LiH₃⁵⁺ as a butterfly: a lower bound from the local energy of a combination of Slater functions

An electron moves around these fixed nuclei, with positions (x, y, z) in bohr:
  1: charge 3 at (0, 0.033, −0.015)
  2: charge 1 at (0, −0.467, −0.015)
  3: charge 1 at (0.375, −0.217, 0.21)
  4: charge 1 at (−0.375, −0.217, 0.21)
E is the ground-state energy. In atomic units, without the constant repulsion between the nuclei, H = −∇²/2 + V, where V is the sum over the nuclei of −(charge)/(distance from the nucleus). Write Δ for ∇².
A variational calculation with many Gaussians gives E ≈ −10.281 (computed). The task is to prove a lower bound without a basis set.

Terms that are alike share a coefficient, and are written as sums:
  Σ is over all the nuclei
  Σ_A is over nucleus 1
  Σ_C is over nuclei 3 and 4
  Σ_K is over the pair (1, 2), 0.50 apart
  Σ_L is over the pairs (1, 3) and (1, 4), 0.50 apart
  Σ_M is over the pairs (2, 3) and (2, 4), 0.50 apart
Inside a sum, a is the electron's distance from the first nucleus and b from the second. So |∇a| = 1 and Δa = 2/a, and c = ∇a·∇b is the cosine of the angle between the directions to the two nuclei. Also r² = x² + y² + z².

For a positive function P, which may have cusps but no kink across a surface, the local energy of φ = P is
  W = Hφ/φ = V − ΔP/(2P).
For any state ψ, integration by parts gives ⟨ψ|H − W|ψ⟩ = ∫|∇ψ − ψ∇φ/φ|²/2 ≥ 0, so E ≥ inf W (Barta's inequality). If P is a linear combination of fixed functions, W ≥ a given bound is one linear constraint on the coefficients for each point, so the best bound comes from linear programs, and needs no integrals. Only a few constraints are active. Adding a multiple of f to P changes W at the rate ((V − W)f − Δf/2)/P. The sum of these rates, weighted by the active constraints' Lagrange multipliers, is the rate at which the best bound starts to change, so it gives the coefficient's sign. The exception is an f that outgrows P far away, as a negative coefficient would then make P negative. Limits are for ε → 0⁺. Where W diverges, the constraint is that its leading coefficient is not negative, and the rates are those of that coefficient. The rates use the printed coefficients. Multipliers and optimized values are only computed. The multipliers add up to 1, apart from those where W diverges, and negligible ones are left out. “Proved” means that P > 0 and W ≥ the bound were verified for all configurations by interval arithmetic on boxes, with 1/r as a coordinate far away, and with each pole bounded through its coefficient. Proved bounds are rounded down, and the gaps and their percentages come from the bounds and E as printed.

Far away, W tends to −k²/2 if P falls off as exp(−kr), so the bound can only approach E if k ≤ √(−2E) ≈ 4.53. Start with equal orbitals on all the nuclei, P = Σ(exp(−3.9a)). At a nucleus, W has a pole with coefficient 3.9/P minus the charge. For one nucleus of each kind:
  nucleus 1: P ≈ 1.423, coefficient −0.259
  nucleus 2: P ≈ 1.423, coefficient 1.741
  nucleus 3: P ≈ 1.334, coefficient 1.924
A negative pole leaves W unbounded below, so this gives no bound.

Each new term comes from a scan of simple ones, with exponents and constants sized from the variational calculation. Every candidate in turn is added, with all the coefficients roughly optimized, and is set aside if that fails or makes them very large. One of the rest is picked by how close its bound comes to the computed E, with a penalty for a long formula. The other candidates shown are sampled afterwards, favouring those that gain, but leaving out any that beat it or nearly tie. Pairs of the candidates shown are tried too, though some may be skipped. A pair is kept only if it looks clearly better than those tried that include the term picked and have no tiny coefficient. The search also tries dropping a term that it added earlier. These tries are reported only when they are adopted.

Round 1. About 120 candidates are tried for a term βf, including these:
  f = Σ_M(exp(−1.95a − 1.95b)), Δf = Σ_M((−3.9/a − 3.9/b + 7.605(1 + c)) exp(−1.95a − 1.95b)).
  f = Σ_L((a² − b²) exp(−6a)), Δf = Σ_L((−36a + 12b²/a + 36a² − 36b² + 24bc) exp(−6a)).
  f = Σ_K(exp(−3.12a − 0.78b)), Δf = Σ_K((−6.24/a − 1.56/b + 0.6084(17 + 8c)) exp(−3.12a − 0.78b)).
  f = Σ_A(a² exp(−3.9a)), Δf = Σ_A((6 − 23.4a + 15.21a²) exp(−3.9a)). It outgrows P far away, so β ≥ 0.
  f = Σ_K(exp(−3.9a)/(1 + b)), Δf = Σ_K((−7.8/(a(1 + b)) + 15.21/(1 + b) − 2/(b(1 + b)²) + 7.8c/(1 + b)² + 2/(1 + b)³) exp(−3.9a)).
  f = Σ_M(ab exp(−1.95a − 1.95b)), Δf = Σ_M((2a/b + 2b/a − 3.9a(2 + c) − 3.9b(2 + c) + 2c + 7.605ab(1 + c)) exp(−1.95a − 1.95b)). It outgrows P far away, so β ≥ 0.
  f = x² exp(−3.9√(0.2 + r²))/(0.2 + r²), Δf = (2/(0.2 + r²) − 27.3x²/((0.2 + r²)√(0.2 + r²)) − 14x²/(0.2 + r²)² + 15.21r²x²/(0.2 + r²)² + 19.5r²x²/((0.2 + r²)²√(0.2 + r²)) + 8r²x²/(0.2 + r²)³) exp(−3.9√(0.2 + r²)).
With all the coefficients optimized again:
  f | best β | bound
  Σ_M(exp(−1.95a − 1.95b)) | −0.58 | −16.5
  Σ_L((a² − b²) exp(−6a)) | −0.57 | −18.7
  Σ_K(exp(−3.12a − 0.78b)) | 6.6 | −12.1
  Σ_A(a² exp(−3.9a)) | no bound
  Σ_K(exp(−3.9a)/(1 + b)) | 8.0 | −12.6
  Σ_M(ab exp(−1.95a − 1.95b)) | no bound
  x² exp(−3.9√(0.2 + r²))/(0.2 + r²) | no bound
Keep Σ_K(exp(−3.12a − 0.78b)), so that P = Σ(exp(−3.9a)) + β Σ_K(exp(−3.12a − 0.78b)).
With β = 7, E ≥ −12.15 is proved, which leaves a gap of 1.9 to the computed E.
At the optimum, the active constraint is:
  (1) (0.2, −0.12, 0.17), 0.20 from nucleus 3: multiplier 1

Round 2. About 120 candidates are tried for a term γf, including these:
  f = Σ_L(b exp(−3.9a)), Δf = Σ_L((2/b − 7.8b/a + 15.21b − 7.8c) exp(−3.9a)). It outgrows P far away, so γ ≥ 0.
  f = Σ_K((a − b)² exp(−1.95a − 1.95b)), Δf = Σ_K((4(a − b)/a − 3.9(a − b)²/a − 4(a − b)/b − 3.9(a − b)²/b + 4(1 − c) + 7.605(1 + c)(a − b)²) exp(−1.95a − 1.95b)).
  f = Σ_L(exp(−1.95a − 3.9b)), Δf = Σ_L((−3.9/a − 7.8/b + 3.8025(5 + 4c)) exp(−1.95a − 3.9b)).
  f = Σ_K((b² − a²) exp(−6b)), Δf = Σ_K((12a²/b − 36b − 36a² + 24ac + 36b²) exp(−6b)).
  f = z exp(−3.9√(0.2 + r²))/(0.2 + r²), Δf = (−19.5z/((0.2 + r²)√(0.2 + r²)) − 10z/(0.2 + r²)² + 15.21r²z/(0.2 + r²)² + 19.5r²z/((0.2 + r²)²√(0.2 + r²)) + 8r²z/(0.2 + r²)³) exp(−3.9√(0.2 + r²)).
  f = Σ_K(exp(−3.9a)/(0.3 + b)), Δf = Σ_K((−7.8/(a(0.3 + b)) + 15.21/(0.3 + b) − 2/(b(0.3 + b)²) + 7.8c/(0.3 + b)² + 2/(0.3 + b)³) exp(−3.9a)).
With all the coefficients optimized again:
  f | rate at (1) | best γ | bound
  Σ_L(b exp(−3.9a)) | −0.95 | no gain (meaning under about 1% of what is left to gain)
  Σ_K((a − b)² exp(−1.95a − 1.95b)) | −0.12 | −0.79 | −12.06
  Σ_L(exp(−1.95a − 3.9b)) | 1.3 | 2.4 | −11.51
  Σ_K((b² − a²) exp(−6b)) | 0.090 | 1.3 | −12.03
  z exp(−3.9√(0.2 + r²))/(0.2 + r²) | 0.46 | 1.4 | −11.64
  Σ_K(exp(−3.9a)/(0.3 + b)) | −0.14 | −0.19 | −12.12
Keep Σ_L(exp(−1.95a − 3.9b)), so that P = Σ(exp(−3.9a)) + β Σ_K(exp(−3.12a − 0.78b)) + γ Σ_L(exp(−1.95a − 3.9b)).
With γ = 2 and β = 17, E ≥ −11.52 is proved, which leaves a gap of 1.2.
At the optimum, the active constraint is:
  (1) (0.08, −0.31, 0.33), 0.33 from nucleus 3: multiplier 1

Round 3. About 120 candidates are tried for a term δf, including these:
  f = z exp(−3.9√(0.5 + r²))/(0.5 + r²), Δf = (−19.5z/((0.5 + r²)√(0.5 + r²)) − 10z/(0.5 + r²)² + 15.21r²z/(0.5 + r²)² + 19.5r²z/((0.5 + r²)²√(0.5 + r²)) + 8r²z/(0.5 + r²)³) exp(−3.9√(0.5 + r²)).
  f = Σ_L((a + b)² exp(−1.95a − 1.95b)), Δf = Σ_L((4(a + b)/a − 3.9(a + b)²/a + 4(a + b)/b − 3.9(a + b)²/b + 4(1 + c) − 15.6(1 + c)(a + b) + 7.605(1 + c)(a + b)²) exp(−1.95a − 1.95b)). It outgrows P far away, so δ ≥ 0.
  f = Σ_M(a² exp(−3.9b)), Δf = Σ_M((6 − 7.8a²/b + 15.21a² − 15.6ac) exp(−3.9b)). It outgrows P far away, so δ ≥ 0.
  f = Σ_M(exp(−3a − 3b)), Δf = Σ_M((−6/a − 6/b + 18 + 18c) exp(−3a − 3b)).
  f = Σ_L((b − a) exp(−3.9b)), Δf = Σ_L((−2/a + 2/b − 7.8(b − a)/b + 7.8(c − 1) + 15.21(b − a)) exp(−3.9b)).
With all the coefficients optimized again:
  f | rate at (1) | best δ | bound
  z exp(−3.9√(0.5 + r²))/(0.5 + r²) | 0.041 | 15 | −11.22
  Σ_L((a + b)² exp(−1.95a − 1.95b)) | −0.025 | no gain
  Σ_M(a² exp(−3.9b)) | −0.28 | no gain
  Σ_M(exp(−3a − 3b)) | 0.15 | 1.8 | −11.46
  Σ_L((b − a) exp(−3.9b)) | 0.19 | 0.55 | −11.41
Keep z exp(−3.9√(0.5 + r²))/(0.5 + r²), so that P = Σ(exp(−3.9a)) + β Σ_K(exp(−3.12a − 0.78b)) + γ Σ_L(exp(−1.95a − 3.9b)) + δz exp(−3.9√(0.5 + r²))/(0.5 + r²).
With δ = 15, γ = 2 and β = 19, E ≥ −11.24 is proved, which leaves a gap of 0.96.

Round 4. So far k = 3.9. Try other values in P = Σ(exp(−ka)) + β Σ_K(exp(−0.8ka − 0.2kb)) + γ Σ_L(exp(−0.5ka − kb)) + δz exp(−k√(0.5 + r²))/(0.5 + r²), optimizing the coefficients for each:
  k = 3.2: no bound
  k = 3.6: −32.65
  k = 3.9: −11.22
  k = 4.2: −11.45
  k = 4.5: −11.93
So k stays at 3.9.

Round 5. About 120 candidates are tried for a term ηf, including these:
  f = Σ_C(exp(−3.9a)), Δf = Σ_C((15.21 − 7.8/a) exp(−3.9a)).
  f = y exp(−3.9√(0.5 + r²))/(0.5 + r²), Δf = (−19.5y/((0.5 + r²)√(0.5 + r²)) − 10y/(0.5 + r²)² + 15.21r²y/(0.5 + r²)² + 19.5r²y/((0.5 + r²)²√(0.5 + r²)) + 8r²y/(0.5 + r²)³) exp(−3.9√(0.5 + r²)).
  f = Σ_K(b exp(−3.9a)), Δf = Σ_K((2/b − 7.8b/a + 15.21b − 7.8c) exp(−3.9a)). It outgrows P far away, so η ≥ 0.
  f = Σ_K(exp(−5a − 5b)), Δf = Σ_K((−10/a − 10/b + 50 + 50c) exp(−5a − 5b)).
With all the coefficients optimized again:
  f | best η | bound
  Σ_C(exp(−3.9a)) | −0.60 | −11.17
  y exp(−3.9√(0.5 + r²))/(0.5 + r²) | −4.1 | −11.20
  Σ_K(b exp(−3.9a)) | 0.52 | −11.15
  Σ_K(exp(−5a − 5b)) | −3.7 | −11.09
Keep Σ_K(exp(−5a − 5b)), so that P = Σ(exp(−3.9a)) + β Σ_K(exp(−3.12a − 0.78b)) + γ Σ_L(exp(−1.95a − 3.9b)) + δz exp(−3.9√(0.5 + r²))/(0.5 + r²) + η Σ_K(exp(−5a − 5b)).
With η = −3.6, δ = 15, γ = 2 and β = 19, E ≥ −11.1 is proved, which leaves a gap of 0.82.
At the optimum, the active constraints are:
  (1) (0.21, −0.33, 0.16), 0.21 from nucleus 3: multiplier 0.55
  (2) (0, 0.09, 0.01), 0.062 from nucleus 1: multiplier 0.35
  (3) (0, 0.2, −0.44), 0.46 from nucleus 1: multiplier 0.07
  (4) (0, −0.39, 0.01), 0.081 from nucleus 2: multiplier 0.03

Round 6. About 120 candidates are tried for a term ζf, including these:
  f = Σ_M(exp(−1.95a − 3.9b)), Δf = Σ_M((−3.9/a − 7.8/b + 3.8025(5 + 4c)) exp(−1.95a − 3.9b)).
  f = Σ_M(exp(−5a − 5b)), Δf = Σ_M((−10/a − 10/b + 50 + 50c) exp(−5a − 5b)).
  f = Σ_K(exp(−3.9b)/(1 + a)), Δf = Σ_K((−7.8/(b(1 + a)) + 15.21/(1 + a) − 2/(a(1 + a)²) + 7.8c/(1 + a)² + 2/(1 + a)³) exp(−3.9b)).
  f = Σ_M((b² − a²) exp(−6b)), Δf = Σ_M((12a²/b − 36b − 36a² + 24ac + 36b²) exp(−6b)).
  f = Σ_M((b² − a²) exp(−10b)), Δf = Σ_M((20a²/b − 60b − 100a² + 40ac + 100b²) exp(−10b)).
With all the coefficients optimized again:
  f | rates at (1), (2), (3), (4) | weighted sum | best ζ | bound
  Σ_M(exp(−1.95a − 3.9b)) | 0.78, −0.34, −0.048, 0.67 | 0.33 | 0.60 | −11.00
  Σ_M(exp(−5a − 5b)) | 0.46, −0.049, −0.0068, 1.1 | 0.27 | 2.4 | −10.91
  Σ_K(exp(−3.9b)/(1 + a)) | 0.016, −0.30, −0.038, 2.7 | −0.018 | no gain
  Σ_M((b² − a²) exp(−6b)) | 0.32, 0.032, 0.0066, 0.050 | 0.19 | 0.69 | −10.97
  Σ_M((b² − a²) exp(−10b)) | 0.25, 0.0062, 0.000011, 0.0055 | 0.14 | 0.65 | −11.00
Keep Σ_M(exp(−5a − 5b)), so that P = Σ(exp(−3.9a)) + β Σ_K(exp(−3.12a − 0.78b)) + γ Σ_L(exp(−1.95a − 3.9b)) + δz exp(−3.9√(0.5 + r²))/(0.5 + r²) + η Σ_K(exp(−5a − 5b)) + ζ Σ_M(exp(−5a − 5b)).
With ζ = 2, η = −6, δ = 18, γ = 2 and β = 23.7, E ≥ −10.93 is proved, which leaves a gap of 0.65.

In all, P = Σ(exp(−3.9a)) + 23.7 Σ_K(exp(−3.12a − 0.78b)) + 2 Σ_L(exp(−1.95a − 3.9b)) + 18z exp(−3.9√(0.5 + r²))/(0.5 + r²) − 6 Σ_K(exp(−5a − 5b)) + 2 Σ_M(exp(−5a − 5b))
gives E ≥ −10.93. The gap is 6.3% of the binding energy, −E.